Be₂⁷⁺ at a bond length of 2, lowest δg state: a lower bound from the local energy, built term by term

An electron moves around two fixed nuclei on the z axis: A, of charge 4, at z = −1, and B, of charge 4, at z = 1. Its distances are a from A and b from B. E is the lowest level with angular momentum 2 about the z axis. In atomic units, without the constant Coulomb energy between A and B,
  H = −∇²/2 + V, with V = −4/a − 4/b.
A large variational calculation gives E ≈ −2.57163 (computed), and the continuum for this symmetry starts at 0. The task is to prove a lower bound without a basis set.

Use the prolate spheroidal coordinates λ = (a + b)/2 and μ = (a − b)/2, and let p = λ² − μ², so that λ ≥ 1, −1 ≤ μ ≤ 1 and V = −8λ/p. The lowest state is unique and has no nodes beyond those that its symmetry forces, so it is χ times a function of λ and μ that is even in μ, where χ = (x + iy)². As ∇²χ = 0, ∇²(χf) = χΔf, where Δf = ∇²f + 2∇χ·∇f/χ. Then
  |∇λ|² = (λ² − 1)/p, |∇μ|² = (1 − μ²)/p, ∇λ·∇μ = 0, Δλ = 6λ/p, Δμ = −6μ/p.

The local energy of φ = χ exp(−S) is
  W = Hφ/φ = V + ΔS/2 − |∇S|²/2.
For any state ψ of this form, integration by parts gives ⟨ψ|H − W|ψ⟩ = ∫|∇ψ − ψ∇φ/φ|²/2 ≥ 0, so E ≥ inf W (Barta's inequality). Here S must be finite inside the region. It may have cusps, but no kink across a surface, which would add a delta function to W. W is concave in the coefficients of S, so optimizing them is a convex problem with one constraint for each configuration, and only a few constraints are active. Adding a multiple of f to S changes W at the rate Δf/2 − ∇S·∇f. It can raise the best bound by at most its coefficient times the sum of these rates, weighted by the active constraints' Lagrange multipliers. Limits are for ε → 0⁺. Where W diverges, the constraint is that its leading coefficient is not negative, and the rates are those of that coefficient. The rates use the printed coefficients. Multipliers and optimized values are only computed. The multipliers add up to 1, apart from those where W diverges, and negligible ones are left out. “Proved” means that W ≥ the bound, with its denominators cleared, was verified rigorously for all configurations by Bernstein subdivision. Proved bounds are rounded down, and the gaps and their percentages come from the bounds and E as printed.

Start with S = αλ, for which
  W = −α²(λ² − 1)/(2p) + (3α − 8)λ/p.
With α = 2.67, E ≥ −3.57 is proved, which leaves a gap of 1.0 to the computed E.
At the optimum, the active constraints are:
  (1) λ = 3, μ = 1 (on the axis, 2.0 from B): W = −α²/2 + 9α/8 − 3, multiplier 1
  (2) λ = 1 + ε, μ = 1 (at B): εW → 3α/2 − 4, multiplier 1

Each new term comes from a scan of simple ones, with constants sized from the variational wave function. Every candidate in turn is added, with all the coefficients roughly optimized, and one is picked by how much of the gap it closes, with a penalty for a long Δf. The other candidates shown are sampled afterwards, favouring those that gain, but leaving out any that beat it or nearly tie. Pairs of the candidates shown are tried too, though some may be skipped. A pair is kept only if it looks clearly better than those tried that include the term picked and have no tiny coefficient. The search also tries dropping a term that it added earlier, or changing any constant in it. These tries are reported only when they are adopted.

Round 1. About 25 candidates are tried for a term βf, including these:
  f = 1/λ, Δf = −2(1/λ³ + 2/λ)/p.
  f = ln(0.5 + μ²), Δf = (2(1 − 7μ²)/(0.5 + μ²) + 4(μ⁴ − μ²)/(0.5 + μ²)²)/p.
  f = μ², Δf = 2(1 − 7μ²)/p.
  f = λμ², Δf = 2(λ − 4λμ²)/p.
One more from the sample is left out, because its weighted sum of rates is unreliable.
With all the coefficients optimized again:
  f | rates at (1), (2) | weighted sum | best β | bound
  1/λ | 0.21, −1.5 | −1.3 | no gain (meaning under about 1% of what is left to gain)
  ln(0.5 + μ²) | −0.5, −2 | −2.5 | −0.46 | −2.74
  μ² | −0.75, −3 | −3.8 | −0.41 | −2.61
  λμ² | −3.8, −1.5 | −5.3 | −0.50 | −2.77
Keep μ², so that S = αλ + βμ².
With β = −0.4 and α = 2.08, E ≥ −2.606 is proved, which leaves a gap of 0.034.
At the optimum, the active constraint is:
  (1) λ = 1.96, μ = 0.42 (1.5 from B): multiplier 1

Round 2. About 20 candidates are tried for a term γf, including these:
  f = ln(λ), Δf = (1/λ² + 5)/p.
  f = 1/(1.3 + μ) + 1/(1.3 − μ), Δf = (6μ/(1.3 + μ)² + 2(1 − μ²)/(1.3 + μ)³ − 6μ/(1.3 − μ)² + 2(1 − μ²)/(1.3 − μ)³)/p.
  f = λ/(2 + λ), Δf = (6λ/(2 + λ) + 2(1 − 4λ²)/(2 + λ)² + 2(λ³ − λ)/(2 + λ)³)/p.
  f = 1/(2 + μ) + 1/(2 − μ), Δf = (6μ/(2 + μ)² + 2(1 − μ²)/(2 + μ)³ − 6μ/(2 − μ)² + 2(1 − μ²)/(2 − μ)³)/p.
With all the coefficients optimized again:
  f | rate at (1) | best γ | bound
  ln(λ) | −0.11 | −0.25 | −2.580
  1/(1.3 + μ) + 1/(1.3 − μ) | 0.12 | 0.0077 | −2.604
  λ/(2 + λ) | −0.026 | −1.2 | −2.575
  1/(2 + μ) + 1/(2 − μ) | 0.011 | 0.18 | −2.603
Keep λ/(2 + λ), so that S = αλ + βμ² + γλ/(2 + λ).
With γ = −1.23, β = −0.397 and α = 2.2218, E ≥ −2.575 is proved, which leaves a gap of 0.0034.
At the optimum, the active constraints are:
  (1) λ = 1.61, μ = 0.42 (1.2 from B): multiplier 0.54
  (2) λ = 2.75, μ = 0.42 (2.3 from B): multiplier 0.46

Round 3. About 14 candidates are tried for a term δf, including these:
  f = ln(2 − μ²), Δf = (2(7μ² − 1)/(2 − μ²) + 4(μ⁴ − μ²)/(2 − μ²)²)/p.
  f = 1/λ.
  f = μ⁴, Δf = 12(μ² − 3μ⁴)/p.
  f = λμ².
  f = ln(4 − μ²), Δf = (2(7μ² − 1)/(4 − μ²) + 4(μ⁴ − μ²)/(4 − μ²)²)/p.
  f = μ⁶, Δf = 6(5μ⁴ − 11μ⁶)/p.
With all the coefficients optimized again:
  f | rates at (1), (2) | weighted sum | best δ | bound
  ln(2 − μ²) | −0.035, −0.012 | −0.024 | −0.068 | −2.5732
  1/λ | −0.0965, 0.143 | 0.014 | 0.0091 | −2.5748
  μ⁴ | 0.24, 0.078 | 0.17 | 0.017 | −2.5721
  λμ² | 0.114, −0.136 | −0.001 | no gain
  ln(4 − μ²) | −0.0078, −0.0025 | −0.0054 | −0.40 | −2.5726
  μ⁶ | 0.13, 0.042 | 0.090 | 0.011 | −2.5740
Keep μ⁴, so that S = αλ + βμ² + γλ/(2 + λ) + δμ⁴.
With δ = 0.0166, γ = −1.23, β = −0.3958 and α = 2.2199, E ≥ −2.57217 is proved, which leaves a gap of 0.00054.
At the optimum, the active constraints are:
  (1) λ = 1.61, μ = 0.36 (1.3 from B): multiplier 0.547
  (2) λ = 2.76, μ = 0.36 (2.4 from B): multiplier 0.39
  (3) λ = 2.8, μ = 1 (on the axis, 1.8 from B): multiplier 0.06
  (4) λ = 1.5, μ = 1 (on the axis, 0.50 from B): multiplier 0.003
Constraint (3) lies on μ = 1, where
  W = 3γλ/((2 + λ)(λ² − 1)) − γ/(2 + λ)² − 3γλ²/((2 + λ)²(λ² − 1)) + γλ/(2 + λ)³ − 6(β + 2δ)/(λ² − 1) + (3α − 8)λ/(λ² − 1) − (α + γ/(2 + λ) − γλ/(2 + λ)²)²/2.

Round 4. About 10 candidates are tried for a term ηf, including these:
  f = ln(1.3 − μ²), Δf = (2(7μ² − 1)/(1.3 − μ²) + 4(μ⁴ − μ²)/(1.3 − μ²)²)/p.
  f = μ²/λ, Δf = 2(1/λ − μ²/λ³ − 9μ²/λ)/p.
  f = λμ².
  f = μ⁶.
With all the coefficients optimized again:
  f | rates at (1), (2), (3), (4) | weighted sum | best η | bound
  ln(1.3 − μ²) | −0.16, −0.053, 2.9, 16 | 0.11 | 0.0054 | −2.57193
  μ²/λ | 0.056, 0.031, −0.15, −3.6 | 0.023 | no gain
  λμ² | 0.26, 0.00080, −3.3, −5.6 | −0.072 | no gain
  μ⁶ | 0.077, 0.025, −2.6, −14 | −0.15 | −0.0018 | −2.57189
Keep μ⁶, so that S = αλ + βμ² + γλ/(2 + λ) + δμ⁴ + ημ⁶.
With η = −0.0018, δ = 0.019, γ = −1.23, β = −0.3958 and α = 2.2197, E ≥ −2.57191 is proved, which leaves a gap of 0.00028.

In all, S = 2.2197λ − 0.3958μ² − 1.23λ/(2 + λ) + 0.019μ⁴ − 0.0018μ⁶
gives E ≥ −2.57191. The gap is 0.028% of the first one, and 0.011% of the binding energy. Optimized, all the terms give −2.57189, and leaving out one that was added earlier would give:
  without μ²: −2.686
  without λ/(2 + λ): −2.602
  without μ⁴: −2.5740